The Ising ferromagnet in a field on the honeycomb lattice, from its Lee–Yang zeros

The infinite honeycomb lattice has sites A and B in each cell (r₁,r₂). The bonds are A–B, A–B(−1,0), A–B(0,−1) and their translates, where a bare letter means cell 0. Relative to all spins up, each bond of unlike spins has weight u = e^(−2βJ) = 2/5, and each down spin z = e^(−2βh) = 2/3. Bound p = lim (ln Z)/N per site.

Bounds are rounded outwards (lower ones down, upper ones up), and the table's gaps come from the printed numbers.

By Lee and Yang all zeros lie at z = e^(iθ), so p is the mean of g(x) = ½ ln(1/9 + (2/3)x) over x = 2 − 2cos θ in [0, 4], and g's derivatives alternate in sign. The cluster expansion p = Σ bₖzᵏ gives cₖ = ⟨cos kθ⟩ = −k bₖ, and then ⟨x⟩ = 2 − 2c₁, ⟨x²⟩ = 6 − 8c₁ + 2c₂, and so on.

A cell has two sites of coordination 3, three bonds, no triangles and no four-rings. Expanding the density of down spins on Weitz's tree of self-avoiding walks gives:
b₁ = u³, so c₁ = −8/125
b₂ = (3/2)u⁴ − 2u⁶, so c₂ ≈ −0.06042
b₃ = 3u⁵ − 9u⁷ + (19/3)u⁹, so c₃ ≈ −0.05290
b₄ = 7u⁶ − (135/4)u⁸ + 51u¹⁰ − (49/2)u¹², so c₄ ≈ −0.04596
b₅ = 18u⁷ − 121u⁹ + 288u¹¹ − 291u¹³ + (531/5)u¹⁵, so c₅ ≈ −0.04006
b₆ = (1/2)u⁶ + (93/2)u⁸ − (843/2)u¹⁰ + (2801/2)u¹² − (4425/2)u¹⁴ + (3363/2)u¹⁶ − (2971/6)u¹⁸, so c₆ ≈ −0.03942
The next cₖ are about −0.0372, −0.0341, −0.0307, −0.0291, −0.0266, −0.0237, −0.0210, −0.0187.

For k = 0, 1, …, the moments mₖ = ⟨xᵏ⟩ begin 1, 266/125, 99862/15625, then about 21.3008, 74.5392, 268.302. The means of (4 − x)xᵏ begin 234/125, 33138/15625, then about 4.26386, 10.6640, 29.8546. These means, and the rules and series below, use the unrounded cₖ.

A Gauss, Radau or Lobatto rule replaces the spectrum by a few weighted nodes with the same moments up to order K, fixing none, one or both ends of x's range as nodes. The others are the roots of a polynomial that is orthogonal under the weight which vanishes at those ends. The rule integrates a Hermite interpolant of g, whose remainder has one sign, so rules with a node at 0 give lower bounds and the others upper bounds.
K = 1: Lobatto gives (117/250) g(0) + (133/250) g(4) ≈ −0.5142 + 0.2718, so p ≥ −0.243.
   Gauss gives g(266/125), so p ≤ 0.213.
K = 2: Radau gives (297/1019) g(0) + (722/1019) g(3.003) ≈ −0.3202 + 0.2651, so p ≥ −0.056.
   Radau gives 0.6529 g(1.133) + (539/1553) g(4) ≈ −0.0468 + 0.1773, so p ≤ 0.131.
K = 3: Lobatto gives 0.20428 g(0) + 0.53022 g(2.0105) + 0.265502 g(4) ≈ −0.22442 + 0.09877 + 0.13563, so p ≥ 0.009.
   Gauss, from the roots of 171875x² − 710500x + 413462, gives 0.4776 g(0.7007) + 0.5224 g(3.433) ≈ −0.131 + 0.229, so p ≤ 0.098.
K = 4: Radau, from the roots of x² − 5.0172x + 5.0586, gives 0.15286 g(0) + 0.4223 g(1.398) + 0.42487 g(3.620) ≈ −0.1679 + 0.0089 + 0.1967, so p ≥ 0.037.
   Radau, from the roots of x² − 3.13435x + 1.27328, gives 0.3720 g(0.4796) + 0.41795 g(2.6547) + 0.2100 g(4) ≈ −0.1566 + 0.1320 + 0.1073, so p ≤ 0.083.

Gaps are relative to the last row's midpoint, p ≈ 0.0659, and some odd K are skipped.
K | p ≥ | p ≤ | gap/p
5 | 0.050 | 0.076 | 39%
6 | 0.057 | 0.072 | 23%
7 | 0.0610 | 0.0689 | 12%
8 | 0.0631 | 0.0676 | 6.8%
10 | 0.0649 | 0.0665 | 2.4%
12 | 0.06553 | 0.06611 | 0.88%
14 | 0.06576 | 0.06598 | 0.33%
These rules and 14 exact moments took 0.4 s. Up to K = 2 the lower rules don't beat the trivial p ≥ 0. The cluster expansion begins with about 0.042667 + 0.013426 + 0.0052251 + 0.0022697 ≈ 0.06359. Over a range of z, until the bounds grow wide, K = 8 gives:
z | p ≥ | p ≤
1/10 | 0.006720 | 0.006721
1/4 | 0.018217 | 0.018219
1/2 | 0.04268 | 0.04306
2/3 | 0.0631 | 0.0676
3/4 | 0.072 | 0.086

The magnetization is M = ⟨(5/9)/(1/9 + (2/3)x)⟩. That function's derivatives have the opposite signs, so the K = 14 rules swap sides and give 0.7808 ≤ M ≤ 0.7868. Using only |cₖ| ≤ 1 beyond order 14 would leave a gap of 0.00082 in p, 3.7 times the one in the row K = 14.